Frustrating spins 5/2 on an edge-capped tetrahedron

All 5 sites have spin s = 5/2. H = Σ J Sᵢ·Sⱼ over 8 bonds:
J = 2 on 2–5
J = 1 on 1–3, 1–4, 1–5, 2–3, 2–4
J = x on 1–2, 3–4
As x rises from 0, bound the first point x* at which the ground state's total spin changes.

Bounds are rounded outwards (lower ones down, upper ones up), and the intercepts and slopes of the states' lines are rounded up. Percentages come from the printed bounds.

Write H = A + xB. For x ≤ 0, Lieb–Mattis applies to the sublattices {1,2} and {3,4,5}, of spins 2×5/2 = 5 and 3×5/2 = 15/2, so S = 5/2. Let E be the lowest energy with S = 5/2, and F that of the other 12 sectors. Certified diagonalization (<0.1 s) gives, at x = 0:
S | multiplets | energy ≥ | slope ⟨B⟩ ≤
1/2 | 45 | −40.067 | 3.440
3/2 | 84 | −44.925 | 7.446
5/2 | 111 | −49.813 | 12.452
7/2 | 120 | −45.931 | 12.369
9/2 | 115 | −40.922 | 12.266
11/2 | 100 | −34.771 | 12.147
The 7 sectors left out have energy ≥ −27.458.

Split B into solvable pieces:
  S₁·S₂ ≥ −(5/2)×(5/2 + 1) = −8.75
  S₃·S₄ ≥ −(5/2)×(5/2 + 1) = −8.75
So B ≥ −8.75 − 8.75 = −17.5. By Weyl, F ≥ −45.931 − 17.5x while E's state at x = 0 gives E ≤ −49.812 + 12.452x, so x* ≥ 3.881/29.952 ≥ 0.129.

E and F are concave, so they lie above their chords and below their states' lines ⟨A⟩ + x⟨B⟩. The spin holds while one of E's lines is under F's chords, and has changed once one of F's lines is under E's chords. A coarse scan first finds the spin changed at x = 1, so start there.
x = 1: E ≥ −37.387 with line −49.775 + 12.389x, and F ≥ −37.51 (S = 3/2) with line −44.875 + 7.367x.
  −49.775 + 12.389x minus F's chord is −3.844 at 0 and 0.124 at 1, so x* ≥ 1×3.844/3.968 ≥ 0.9687.
  −44.875 + 7.367x minus E's chord is 4.938 at 0 and −0.121 at 1, so x* ≤ 1×4.938/5.059 ≤ 0.9761.
x = 0.972: E ≥ −37.7334 with line −49.7784 + 12.3921x, and F ≥ −37.7157 (S = 3/2) with line −44.8795 + 7.3703x.
  [0, 0.972] is safe: at worst, at 0.972, −37.733 < −37.716.
  −49.7784 + 12.3921x minus F's chord is −0.0175788 at 0.972 and 0.1237 at 1, so x* ≥ 0.972 + 0.028×0.0175788/0.1412788 ≥ 0.9754.
  −44.8795 + 7.3703x minus E's chord is 0.0178316 at 0.972 and −0.1222 at 1, so x* ≤ 0.972 + 0.028×0.0178316/0.1400316 ≤ 0.9756.

So 0.9754 ≤ x* ≤ 0.9756. The width is 0.021% of the lower end, and Weyl's bound reached 13% of that end. To first order in x, S = 3/2 would cross at (−44.925 + 49.813)/(12.452 − 7.446) ≈ 0.976. Classical spins start to cant near 1.00. Further diagonalization finds a ground state with S = 3/2 at x = 0.978 and 1; S = 1/2 at x = 1.5; S = 3/2 at x = 2; S = 5/2 at x = 3, 5 and 10.